The Lipkin–Meshkov–Glick model with 100 fermions: bounds from sums of squares

100 fermions occupy two 100-fold levels a distance 400 apart, in the multiplet of largest quasi-spin. They have the pair-scattering term −(S₊² + S₋²)/2, an exchange term −2 (S_x² + S_y²) and a one-body mixing −25 S_x. On the 101 states of S = 50, with [S_x, S_y] = iS_z,
H = −3 S_x² − S_y² − 25 S_x + 400 S_z.
Bound the lowest eigenvalue E.

Bounds are rounded outwards (lower ones down, upper ones up). Gaps come from the printed numbers, unless stated otherwise.

A coherent state along the unit vector n has ⟨S_x²⟩ = 2475 n_x² + 25, so ⟨H⟩ = −7425 n_x² − 2475 n_y² − 1250 n_x + 20000 n_z − 100. At n = (0.22, 0, −√0.9516), E ≤ −20244.3. At the unrounded minimum the curvatures of ⟨H⟩/S are 127.6 and 311.1, so harmonic fluctuations would lower its −20244.37 by (√311.1 − √127.6)²/4, to −20254.43 (uncertified). With m the projection on the unrounded best n, the states m = 49 and 48 lie 219 and 442 above m = 50, and |⟨50|H|48⟩| ≈ 65.2. Mixing m ≥ 48 gives E ≤ −20253.78, m ≥ 46 gives E ≤ −20254.41 and m ≥ 42 gives E ≤ −20254.46.

Berezin–Lieb. H is an integral over coherent-state projectors, which resolve the identity, of a function found by S_x → 51 n_x and S_x² → 51·51.5 n_x² − 25.5. So E is at least that function's minimum on the sphere. The function is −7879.5 n_x² − 2626.5 n_y² − 1275 n_x + 20400 n_z + 102. Adding 10506 (n² − 1) and completing squares, E ≥ 102 − 10506 − 637.5²/2626.5 − 10200²/10506 ≥ −20461.7.

Real squares. Adding 4.07 times the Casimir S_x² + S_y² + S_z² = 2550 gives H + 10378.5 = 1.07 S_x² + 3.07 S_y² + 4.07 S_z² − 25 S_x + 400 S_z. Completing each square, E ≥ −10378.5 − 12.5²/1.07 − 200²/4.07 ≥ −20352.6. Equality would need the sharp values S_x ≈ 11.7, S_y = 0 and S_z ≈ −49.1, against ΔS_x ΔS_y ≥ |⟨S_z⟩|/2 ≈ 24.55.

Complex squares are positive too, and bring in the commutators:
A = 1.084 S_x − 1.68 iS_y − 11.8, A†A = 1.175056 S_x² + 2.8224 S_y² − 25.5824 S_x + 1.82112 S_z + 139.24,
B = 4.084 S_z − 1.4 iS_y + 199.16, B†B = 1.96 S_y² + 16.679056 S_z² − 5.7176 S_x + 1626.73888 S_z + 39664.7056.
With 4.084 times the Casimir,
H + 10414.2 = 1.084 S_x² + 3.084 S_y² + 4.084 S_z² − 25 S_x + 400 S_z = A†A/1.084 + B†B/4.084 + r S_y² − 11.8²/1.084 − 199.16²/4.084,
where r = 3.084 − 1.68²/1.084 − 1.4²/4.084 ≈ 0.00039 > 0. So E ≥ −10414.2 − 11.8²/1.084 − 199.16²/4.084 ≥ −20254.87.

Diagonalization gives E ≤ −20254.4613, which is about 10.1 below the best coherent state's −20244.37. Gaps are shares of that 10.1. The ground state's unrounded moments give ⟨A†A/1.084⟩ ≈ 0.069, ⟨B†B/4.084⟩ ≈ 0.33 and ⟨r S_y²⟩ ≈ 0.0062. The best sums of squares of polynomials of degree d in the spin give these bounds, beside the (uncertified) moments of their dual solutions. Each row has its own certificate, which isn't printed, so d = 1 can beat the rounded squares above.
d | operators | E ≥ | gap | ⟨S_x²⟩ | ⟨S_y²⟩ | ⟨S_z²⟩ | ⟨S_x⟩ | ⟨S_z⟩ | time
1 | 4 | −20254.8621 | 4.0% | 155.83 | 15.75 | 2378.42 | 10.87 | −48.75 | 20 ms
2 | 9 | −20254.4614 | 0.00099% | 155.43 | 16.06 | 2378.52 | 10.88 | −48.75 | 70 ms
exact | – | −20254.4614 | – | 155.43 | 16.06 | 2378.52 | 10.88 | −48.75 | –

For other spins, with the linear terms multiplied by S/50, the energy, that scale and each method's gap are below. The row S = 50 uses the figures above, and the others unrounded ones.
S | E ≤ | scale | Berezin–Lieb | real squares | d = 1 | d = 2
25/2 | −1285.7 | 2.39 | 2154% | 1004% | 17% | ≤0.01%
25 | −5090.1 | 4.96 | 2082% | 981% | 8.2% | ≤0.01%
50 | −20254.4 | 10.1 | 2052% | 972% | 4.0% | 0.00099%
100 | −80805.2 | 20.3 | 2041% | 968% | 2.0% | ≤0.01%